Is there a complete gap above band 6 of a body-centred tetragonal lattice with space group I4₁22?

An atom in the infinite continuum has H = −∇² + V with

V = −0.6 (cos x cos z + cos x sin z + cos y cos z − cos y sin z) + 2 sin x sin y.

The coordinates are the phases bᵢ·r of the conventional cell's reciprocal basis, so ∇² = ∂x² + ∂y² + 0.75∂z², with energies in units of ħ²b₁²/2m. Reciprocal vectors G = (h, j, l) have integer entries with h + j + l even, and |G|² = h² + j² + 0.75l². Bound Δ = min E₇(k) − max E₆(k), over the whole Brillouin zone of the primitive cell.

Bounds are rounded outwards (lower ones down, upper ones up), and squared distances are rounded up. Percentages and bounds on Δ come from the printed numbers, unless marked “before rounding” or “by slope”.

Term by term V ≥ −(0.6×4 + 2×1) = −4.4, and subdividing the cell proves V ≥ v = −2.19.

Symmetry and time reversal leave 1/16 of the zone, a polyhedron with corners Γ = (0, 0, 0), (1/2, 1/2, 0), (1/2, 1/2, 1/2), (0, 0, 1), (7/8, 0, 0), (1/8, 0, 1), (7/8, 1/8, 0) and (1/8, 1/8, 1), where |k|² ≤ 25/32. Plane waves up to a cutoff give upper bounds. On the rest H(k) ≥ d(G) = (|G| − |k|max)² − 2.19. If every d exceeds 2.3, subtracting Σ V|G⟩⟨G|V/(d − 2.3) over them (Schur) gives a lower matrix, whose levels below 2.3 are lower bounds at every k. Where a coarse search puts the edges, the two matrices give:

G² up to | waves | least d | E₆ at (7/8, 1/8, 0) | E₇ at (1/2, 0, 1/2)
5 | 27 | (√5.75 − 0.884)² − 2.19 ≈ 0.1 | ≤ 1.888, no lower bound | ≤ 1.680, no lower bound
8 | 63 | (√9.75 − 0.884)² − 2.19 ≈ 2.8 | [1.498, 1.733] | [1.460, 1.534]
14 | 145 | (√15.75 − 0.884)² − 2.19 ≈ 7.3 | [1.6863, 1.6883] | [1.52239, 1.52288]
23.75 | 305 | (√25.75 − 0.884)² − 2.19 ≈ 15.4 | [1.687066, 1.687089] | [1.522632, 1.522635]

With 305 waves, the symmetry points and corners show that Δ ≤ 1.523 − 1.687 = −0.164:

k | levels for V = 0 | lower bands, roughly | E₆ | E₇
Γ | 0, 7/4 (×8) | −0.59, 0.52, 0.52, 1.09, 1.43 | [1.477, 1.478] | [1.564, 1.565]
(1/2, 0, 1/2) | 7/16 (×2), 23/16 (×4), 31/16 (×2) | −0.34, −0.16, 0.80, 1.04, 1.22 | [1.290, 1.291] | [1.522, 1.523]
(1/2, 1/2, 0) | 1/2 (×2), 5/4 (×4), 5/2 (×4) | −0.40, 0.12, 0.36, 0.89, 1.21 | [1.317, 1.318] | [1.877, 1.878]
(1/2, 1/2, 1/2) | 11/16 (×4), 35/16 (×4) | −0.24, −0.24, 0.72, 0.72, 1.42 | [1.416, 1.417] | [1.961, 1.962]
(0, 0, 1) | 3/4 (×2), 1 (×4), 11/4 (×8) | −0.19, 0.05, 0.05, 0.94, 0.94 | [1.626, 1.627] | [2.235, 2.236]
(7/8, 0, 0) | 0.77 (×3), 1.02 (×2), 1.27, 2.52 (×4) | −0.22, 0.06, 0.08, 0.94, 0.95 | [1.661, 1.662] | [2.145, 2.146]
(7/8, 1/8, 0) | 25/32 (×4), 41/32 (×2), 73/32 (×2) | −0.24, 0.06, 0.11, 0.91, 1.00 | [1.687, 1.688] | [2.025, 2.026]

In between, use that H(k) − |k|² is affine in k. Cut the domain into five cells and freeze the six lowest states of each centre. Their top Ritz value is at least E₆ and convex in k, so the corners prove E₆ ≤ 2.629:

corners | top Ritz value there
Γ, (0, 0, 1), (1/8, 0, 1), (1/8, 1/8, 1) | 2.599, 1.778, 1.781, 1.798
Γ, (1/2, 1/2, 0), (1/2, 1/2, 1/2), (7/8, 1/8, 0) | 1.898, 1.450, 2.060, 2.042
Γ, (1/2, 1/2, 1/2), (1/8, 0, 1), (1/8, 1/8, 1) | 2.609, 2.177, 2.175, 2.033
Γ, (1/2, 1/2, 1/2), (7/8, 0, 0), (1/8, 0, 1) | 1.899, 1.909, 2.456, 2.629
Γ, (1/2, 1/2, 1/2), (7/8, 0, 0), (7/8, 1/8, 0) | 2.022, 2.152, 2.209, 2.026

For E₇, cut the domain afresh, and in each cell add to the lower matrix a large multiple of the projector on the centre's six lowest states. That has rank six, so the least eigenvalue μ is still at most E₇. For any point c, μ − |k − c|² is concave in k, so its least value at the corners bounds the whole cell. With rounded entries this gives E₇ ≥ 0.547:

corners | μ there | c | squared distance to c | least difference
Γ, (0, 0, 1), (1/8, 0, 1), (1/8, 1/8, 1) | 0.854, 2.124, 2.065, 1.974 | Γ | 0, 0.750, 0.766, 0.782 | 0.854
Γ, (1/2, 1/2, 0), (1/2, 1/2, 1/2), (7/8, 1/8, 0) | 1.202, 1.770, 1.395, 1.374 | (0.33, 0.11, 0.07) | 0.125, 0.185, 0.320, 0.301 | 1.073
Γ, (1/2, 1/2, 1/2), (1/8, 0, 1), (1/8, 1/8, 1) | 0.986, 1.349, 1.735, 1.782 | (0.12, 0.12, 0.12) | 0.040, 0.398, 0.596, 0.581 | 0.946
Γ, (1/2, 1/2, 1/2), (7/8, 0, 0), (1/8, 0, 1) | 1.162, 1.583, 1.016, 0.765 | (0.43, 0, 0.6) | 0.455, 0.263, 0.469, 0.214 | 0.547
Γ, (1/2, 1/2, 1/2), (7/8, 0, 0), (7/8, 1/8, 0) | 1.143, 1.398, 1.629, 1.655 | (0.16, 0.16, 0.16) | 0.071, 0.318, 0.557, 0.532 | 1.072

Conversely, E₆ ≥ 1.75568 at about (0.677, 0, 0) and E₇ ≤ 1.48302 at about (0.499, 0, 0.352), both found by the bisection below, so Δ ≤ −0.27266. The slack is the distance to that, as a share of its size. Now bisect the worst cell repeatedly, each half keeping its parent's bound if that is better. Here the corner values and distances aren't rounded. For comparison, the last column uses only that √(E + 2.19) has slope at most 1 in k, with at least as many cells.

cells | max E₆ ≤ | min E₇ ≥ | Δ ≥ | slack | time | Δ ≥, by slope
5 + 5 | 2.629 | 0.550 | −2.079 | 662% | 0.9 s | −4.995
8 + 8 | 2.572 | 1.075 | −1.497 | 449% | 1.7 s | −4.241
40 + 40 | 2.042 | 1.332 | −0.710 | 160% | 11 s | −2.537
200 + 200 | 1.785 | 1.470 | −0.315 | 16% | 56 s | −1.363
800 + 800 | 1.75577 | 1.48298 | −0.27279 | 0.048% | 220 s | −0.790

So −0.27279 ≤ Δ ≤ −0.27266, and the bands overlap. Before rounding, the cutoff's uncertainty in the two levels behind the upper bound makes up 13% of this interval. Discarding the cells whose bounds rule them out puts the maximum within 0.083 of (0.677, 0, 0) and the minimum within 0.027 of (0.499, 0, 0.352), up to symmetry, so the overlap is indirect. The symmetry points and corners alone overestimate Δ by at least 1.522 − 1.688 + 0.2726 = 0.1066.

The same proof at other depths gives:

V scaled by | max E₆ | min E₇ | Δ
0.5 | [2.053, 2.095] | [1.580, 1.596] | [−0.515, −0.457]
1 | [1.75568, 1.75577] | [1.48298, 1.48302] | [−0.27279, −0.27266]
1.5 | [1.431, 1.453] | [1.231, 1.236] | [−0.222, −0.195]
2 | [0.872, 0.888] | [0.831, 0.870] | [−0.057, −0.002]